Charge transfer with six strictly correlated electrons on 10 sites of a triangular lattice

A finite lattice model has six electrons, at most two per site. Along two unit vectors at 60°, the sites are A (4,0), B (2,1), C (3,1), D (4,1), E (1,2), F (2,2), G (3,2), H (0,3), J (1,3), K (2,3):

       A
    B C D
   E F G
  H J K

The screened pair energy 120 exp(−r/2)/r is rounded to w = 73, 29, 22, 12, 9, 6, 5 at squared distances r² = 1, 3, 4, 7, 9, 12, 13. A pair on one site has w = 220. For 0 ≤ x ≤ 1 the mean occupations are ρ = A x, B 0.5, C 0.5, D 0.1 + x, E 0.6, F 1.2 − x, G 0.5, H 1.5 − x, J 0.6, K 0.5. A plan is a mixture of configurations (lists of occupied sites) with these means, and V(x) is the least mean repulsion of any plan.

The pair energies are
    A   B   C   D   E   F   G   H   J   K
A 220  29  73  73  12  22  29   5   9  12
B     220  73  22  73  73  29  22  29  22
C         220  73  29  73  73  12  22  29
D             220  12  29  73   6  12  22
E                 220  73  22  73  73  29
F                     220  73  29  73  73
G                         220  12  29  73
H                             220  73  22
J                                 220  73
K                                     220

Lower bounds. For a potential u on the sites, let c be the least of repulsion minus summed u over the 2850 configurations. Averaging over a plan gives V(x) ≥ c + Σ u_i ρ_i(x), a line of slope u_A + u_D − u_F − u_H. Each u below is optimal at the stated x, and a configuration that attains c is in brackets.
1. At x = 0, u = (0, 149, 132, 24, 220, 363, 131, 262, 220, 148) has c = 536 − 1125 = −589 (ABFGHJ) and Σuρ = 1375 − 601x, so V ≥ 786 − 601x.
2. At x = 1, u = (100, 80, 168, 258, 74, 141, 124, 0, 71, 63) has c = 727 − 908 = −181 (ABDDFJ) and Σuρ = 499.5 + 217x, so V ≥ 318.5 + 217x.
3. Lines 1 and 2 cross at x ≈ 0.57, where u = (0, 60, 92, 46, 108, 130, 78, 34, 106, 46) has c = 526 − 398 = 128 (ABDEGJ) and Σuρ = 478 − 118x, so V ≥ 606 − 118x.
4. Lines 1 and 3 cross at x ≈ 0.37, where u = (0, 118, 132, 24, 189, 213, 101, 238, 189, 111) has c = 536 − 859 = −323 (ABFGHJ) and Σuρ = 1072.8 − 427x, so V ≥ 749.8 − 427x.
5. Lines 2 and 3 cross at x ≈ 0.86, where u = (39, 53, 141, 74, 74, 141, 97, 0, 71, 36) has c = 519 − 401 = 118 (ABCGHJ) and Σuρ = 427.1 − 28x, so V ≥ 545.1 − 28x.
6. Lines 1 and 4 cross at x ≈ 0.21, where u = (0, 128, 132, 24, 199, 230, 101, 238, 196, 118) has c = 536 − 893 = −357 (ABFGHJ) and Σuρ = 1111.9 − 444x, so V ≥ 754.9 − 444x.
7. Lines 3 and 4 cross at x ≈ 0.47, where u = (0, 65, 92, 41, 113, 130, 71, 175, 106, 44) has c = 506 − 517 = −11 (ABDFHJ) and Σuρ = 690 − 264x, so V ≥ 679 − 264x.
8. Lines 3 and 5 cross at x ≈ 0.68, where u = (10, 43, 102, 39, 74, 123, 71, 0, 82, 39) has c = 526 − 319 = 207 (ABDEGJ) and Σuρ = 372.6 − 74x, so V ≥ 579.6 − 74x.
9. Lines 2 and 5 cross at x ≈ 0.92, where u = (39, 53, 141, 197, 74, 141, 98, 0, 71, 37) has c = 526 − 532 = −6 (ABDEGJ) and Σuρ = 440.4 + 95x, so V ≥ 434.4 + 95x.
10. Lines 1 and 6 cross at x ≈ 0.20, where u = (0, 152, 135, 24, 220, 363, 131, 259, 217, 148) has c = 536 − 1122 = −586 (ABFGHJ) and Σuρ = 1371.7 − 598x, so V ≥ 785.7 − 598x.
11. Lines 4 and 7 cross at x ≈ 0.43, where u = (0, 98, 125, 41, 169, 186, 111, 231, 162, 84) has c = 519 − 771 = −252 (ABEGHJ) and Σuρ = 981.4 − 376x, so V ≥ 729.4 − 376x.
12. Lines 5 and 8 cross at x = 0.75, where u = (33, 47, 129, 62, 74, 135, 85, 0, 71, 30) has c = 519 − 365 = 154 (ABCGHJ) and Σuρ = 400.7 − 40x, so V ≥ 554.7 − 40x.
13. Lines 8 and 12 cross at x ≈ 0.73, where u = (22, 47, 118, 51, 74, 135, 85, 0, 82, 41) has c = 519 − 354 = 165 (ABCGHJ) and Σuρ = 406.2 − 62x, so V ≥ 571.2 − 62x.

Upper bounds. At both ends, and wherever the highest line changes, a plan attains it:
x = 0: 0.3 CEFGHJ + 0.2 BFFHHK + 0.1 BDFHHK + 0.1 BEFGHJ + 0.1 BFGHHJ + 0.1 CEFHHK + 0.1 CEFHJK costs 0.3·739 + 0.2·958 + 0.1·619 + 0.1·756 + 0.1·798 + 0.1·798 + 0.1·756 = 786.
Lines 1 and 10, x = 0.3/3 = 0.1: 0.3 CEFGHJ + 0.2 BDFHHK + 0.1 ABFGHJ + 0.1 BEFGHJ + 0.1 BFFHHK + 0.1 CEFHHK + 0.1 CEFHJK costs 0.3·739 + 0.2·619 + 0.1·536 + 0.1·756 + 0.1·958 + 0.1·798 + 0.1·756 = 725.9.
Lines 10 and 6, x = 30.8/154 = 0.2: 0.3 CEFGHJ + 0.2 ABFGHJ + 0.2 BDFHHK + 0.1 BDEFHK + 0.1 CEFHHK + 0.1 CEFHJK costs 0.3·739 + 0.2·536 + 0.2·619 + 0.1·580 + 0.1·798 + 0.1·756 = 666.1.
Lines 6 and 4, x = 5.1/17 = 0.3: 0.2 ABFGHJ + 0.2 BDFHHK + 0.2 CDEFHK + 0.2 CEFGHJ + 0.1 AEFGHJ + 0.1 BCEHJK costs 0.2·536 + 0.2·619 + 0.2·584 + 0.2·739 + 0.1·607 + 0.1·654 = 621.7.
Lines 4 and 11, x = 20.4/51 = 0.4: 0.3 ABFGHJ + 0.3 CDEFHK + 0.1 AEFGHJ + 0.1 BCEGHJ + 0.1 BDFHHK + 0.1 CDEHJK costs 0.3·536 + 0.3·584 + 0.1·607 + 0.1·644 + 0.1·619 + 0.1·560 = 579.
Lines 11 and 7, x = 50.4/112 = 0.45: 0.35 ABFGHJ + 0.35 CDEFHK + 0.1 CDEHJK + 0.05 ABEGHJ + 0.05 ACEGHJ + 0.05 BDEGHJ + 0.05 BDFHHK costs 0.35·536 + 0.35·584 + 0.1·560 + 0.05·519 + 0.05·546 + 0.05·560 + 0.05·619 = 560.2.
Lines 7 and 3, x = 73/146 = 0.5: 0.3 ABFGHJ + 0.3 CDEFHK + 0.1 ACEGHJ + 0.1 ADEFHK + 0.1 BCDHJK + 0.1 BDEGHJ costs 0.3·536 + 0.3·584 + 0.1·546 + 0.1·492 + 0.1·512 + 0.1·560 = 547.
Lines 3 and 8, x = 26.4/44 = 0.6: 0.3 CDEFHK + 0.2 ABFGHJ + 0.1 ABDEGJ + 0.1 ABDGHJ + 0.1 ACEGHJ + 0.1 ADEFHK + 0.1 BCDHJK costs 0.3·584 + 0.2·536 + 0.1·526 + 0.1·452 + 0.1·546 + 0.1·492 + 0.1·512 = 535.2.
Lines 8 and 13, x = 8.4/12 = 0.7: 0.3 CDEFHK + 0.2 ABDGHJ + 0.1 ABDEGJ + 0.1 ABDFHK + 0.1 ABFGHJ + 0.1 ACDEJK + 0.1 ACEGHJ costs 0.3·584 + 0.2·452 + 0.1·526 + 0.1·461 + 0.1·536 + 0.1·553 + 0.1·546 = 527.8.
Lines 13 and 12, x = 16.5/22 = 0.75: 0.25 CDEFHK + 0.2 ABDGHJ + 0.15 ABDEGJ + 0.15 ABDFHK + 0.1 ACDEJK + 0.1 ACEGHJ + 0.05 ACFGHJ costs 0.25·584 + 0.2·452 + 0.15·526 + 0.15·461 + 0.1·553 + 0.1·546 + 0.05·607 = 524.7.
Lines 12 and 5, x = 9.6/12 = 0.8: 0.2 ABDEGJ + 0.2 ABDGHJ + 0.2 CDEFHK + 0.1 ABDFHK + 0.1 ACDEJK + 0.1 ACDFHJ + 0.1 ACEGHK costs 0.2·526 + 0.2·452 + 0.2·584 + 0.1·461 + 0.1·553 + 0.1·584 + 0.1·505 = 522.7.
Lines 5 and 9, x = 110.7/123 = 0.9: 0.2 ABDFHK + 0.2 ABDGHJ + 0.2 ACDEGJ + 0.1 ABDEGJ + 0.1 ACDEHK + 0.1 ACDEJK + 0.1 CDEFHK costs 0.2·461 + 0.2·452 + 0.2·614 + 0.1·526 + 0.1·482 + 0.1·553 + 0.1·584 = 519.9.
Lines 9 and 2, x = 115.9/122 = 0.95: 0.25 ACDEGJ + 0.2 ABDFHK + 0.15 ABDGHJ + 0.15 ACDEHK + 0.1 ABDEGJ + 0.1 ACDEJK + 0.05 BDDFHK costs 0.25·614 + 0.2·461 + 0.15·452 + 0.15·482 + 0.1·526 + 0.1·553 + 0.05·619 = 524.65.
x = 1: 0.3 ACDEGJ + 0.2 ABDFHK + 0.1 ABDDHK + 0.1 ABDEGJ + 0.1 ABDGHJ + 0.1 ACDEHK + 0.1 ACDEJK costs 0.3·614 + 0.2·461 + 0.1·578 + 0.1·526 + 0.1·452 + 0.1·482 + 0.1·553 = 535.5.
Mixing neighbouring plans attains it in between, so V is exact throughout. Its greatest sag below its end-to-end chord is 113.75, and relative to that the largest gap was 84% with 2 lines, 25% with 3, 14% with 4, 4.4% with 5 or 6, 3.0% with 7, 2.7% with 8, 1.5% with 9 or 10, 0.53% with 11 and 0.34% with 12.

At a kink two potentials are optimal, so their difference stops a combination of counts n from fluctuating:
x | slope | in every optimal plan
0.1 | −601 → −598 | n(BC) − n(HJ) = −1
0.2 | −598 → −444 | 21n(AD) + 18n(C) − 3n(B) − 9n(GK) − 112n(F) = −103, and also n(F) = 1
0.3 | −444 → −427 | 17n(F) + 10n(BE) + 7n(JK) = 34, and also n(BEF) = 2
0.4 | −427 → −376 | 44n(D) + 37n(G) + 27n(A) + 20n(CH) + 7n(BE) = 91, and also n(DG) = 1
0.45 | −376 → −264 | 56n(AD) + 23n(BC) + 16n(GK) = 95, and also n(AD) = 1
0.5 | −264 → −118 | 7n(G) + 5n(D) + 2n(K) − 5n(BE) − 141n(H) = −139, and also n(H) = 1
0.6 | −118 → −74 | 17n(AC) − 10n(B) − 17n(J) − 27n(EH) = −37, and also n(BEH) = 2
0.7 | −74 → −62 | 8n(C) + 7n(G) + 6n(ADF) + 2n(B) + n(K) = 21, and also n(ACDFG) = 3
0.75 | −62 → −40 | n(ACD) − n(JK) = 1
0.8 | −40 → −28 | n(CDG) − n(EHJ) = 0
0.9 | −28 → 95 | 123n(D) + n(GK) = 124
0.95 | 95 → 217 | 61n(AD) + 27n(BC) + 26n(GK) = 175, and also n(AD) = 2
For any bias b between −598 and −444, V(x) − bx is least at x = 0.2.